Energy bounds for the spin-1 XX chain with random bonds

An infinite chain has spins Sₙ of length 1 (ħ = 1). A bond of type A adds SˣₙSˣₙ₊₁ + SʸₙSʸₙ₊₁ to H, and one of type B adds 0.5 (SˣₙSˣₙ₊₁ + SʸₙSʸₙ₊₁). Each bond is independently A with probability 1/4. Bound the ground-state energy per site, e.

Bounds are rounded outwards (lower ones down, upper ones up). Gaps and percentages come from the printed numbers.

Share each term equally among the windows of three spins that hold it. H is the sum of the windows' operators, so e is at least the mean of their lowest levels.

bonds | frequency | operator | lowest level
AA | 1/16 | 0.5 (Sˣ₁Sˣ₂ + Sʸ₁Sʸ₂) + 0.5 (Sˣ₂Sˣ₃ + Sʸ₂Sʸ₃) | −√6/2 ≈ −1.2247
AB | 3/16 | 0.5 (Sˣ₁Sˣ₂ + Sʸ₁Sʸ₂) + 0.25 (Sˣ₂Sˣ₃ + Sʸ₂Sʸ₃) | −0.9248
BA | 3/16 | 0.25 (Sˣ₁Sˣ₂ + Sʸ₁Sʸ₂) + 0.5 (Sˣ₂Sˣ₃ + Sʸ₂Sʸ₃) | −0.9248
BB | 9/16 | 0.25 (Sˣ₁Sˣ₂ + Sʸ₁Sʸ₂) + 0.25 (Sˣ₂Sˣ₃ + Sʸ₂Sʸ₃) | −√6/4 ≈ −0.6124

So e ≥ −0.7679.

On four spins equal shares give −0.7486. Shares may depend on the word, if they still add up along the chain. These optimized and rounded ones do better:

bonds | frequency | operator | lowest level
AAA | 1/64 | 0.3 (Sˣ₁Sˣ₂ + Sʸ₁Sʸ₂) + 0.4 (Sˣ₂Sˣ₃ + Sʸ₂Sʸ₃) + 0.3 (Sˣ₃Sˣ₄ + Sʸ₃Sʸ₄) | −1.1816
AAB | 3/64 | 0.3 (Sˣ₁Sˣ₂ + Sʸ₁Sʸ₂) + 0.55 (Sˣ₂Sˣ₃ + Sʸ₂Sʸ₃) + 0.2 (Sˣ₃Sˣ₄ + Sʸ₃Sʸ₄) | −1.2360
ABA | 3/64 | 0.15 (Sˣ₁Sˣ₂ + Sʸ₁Sʸ₂) + 0.1 (Sˣ₂Sˣ₃ + Sʸ₂Sʸ₃) + 0.15 (Sˣ₃Sˣ₄ + Sʸ₃Sʸ₄) | −0.4856
ABB | 9/64 | 0.15 (Sˣ₁Sˣ₂ + Sʸ₁Sʸ₂) + 0.2 (Sˣ₂Sˣ₃ + Sʸ₂Sʸ₃) + 0.1 (Sˣ₃Sˣ₄ + Sʸ₃Sʸ₄) | −0.5302
BAA | 3/64 | 0.2 (Sˣ₁Sˣ₂ + Sʸ₁Sʸ₂) + 0.55 (Sˣ₂Sˣ₃ + Sʸ₂Sʸ₃) + 0.3 (Sˣ₃Sˣ₄ + Sʸ₃Sʸ₄) | −1.2360
BAB | 9/64 | 0.2 (Sˣ₁Sˣ₂ + Sʸ₁Sʸ₂) + 0.7 (Sˣ₂Sˣ₃ + Sʸ₂Sʸ₃) + 0.2 (Sˣ₃Sˣ₄ + Sʸ₃Sʸ₄) | −1.3057
BBA | 9/64 | 0.1 (Sˣ₁Sˣ₂ + Sʸ₁Sʸ₂) + 0.2 (Sˣ₂Sˣ₃ + Sʸ₂Sʸ₃) + 0.15 (Sˣ₃Sˣ₄ + Sʸ₃Sʸ₄) | −0.5302
BBB | 27/64 | 0.1 (Sˣ₁Sˣ₂ + Sʸ₁Sʸ₂) + 0.3 (Sˣ₂Sˣ₃ + Sʸ₂Sʸ₃) + 0.1 (Sˣ₃Sˣ₄ + Sʸ₃Sʸ₄) | −0.5910

So e ≥ −0.7392.

From above, cut the chain into blocks in symmetrized ground states, so that cut bonds average to zero. For example, open blocks have ground energies −1.414 for A, −0.707 for B, −3.575 for AAA, −2.956 for AAB, −3.086 for ABA, −2.428 for ABB, −2.353 for BAB and −1.787 for BBB. Cuts chosen from left to right, each after seeing the bonds of the longest allowed block and the next bond, give e ≤ −0.464 for blocks of up to 2 spins, −0.589 for 4, −0.628 for 6 and −0.647 for 8.

In the optimized lower bounds below, each window may pass to the next any operator on their common spins, which can beat the shares printed above. A gap is the distance to −0.647, as a fraction of |e| ≈ 0.647.

spins | words | equal shares | gap | optimized | gap | time
3 | 4 | −0.7679 | 19% | −0.762 | 18% | 0.3 s
4 | 8 | −0.7486 | 16% | −0.737 | 14% | 2 s

Hence −0.737 ≤ e ≤ −0.647. The lower bound comes from the optimized windows of four spins in this table, by a separate certificate that is not printed. As an uncertified estimate, a matrix-product state on a typical sample of 1500 bonds has −0.703 per site, which suggests that roughly 62% of this gap is the upper bound's.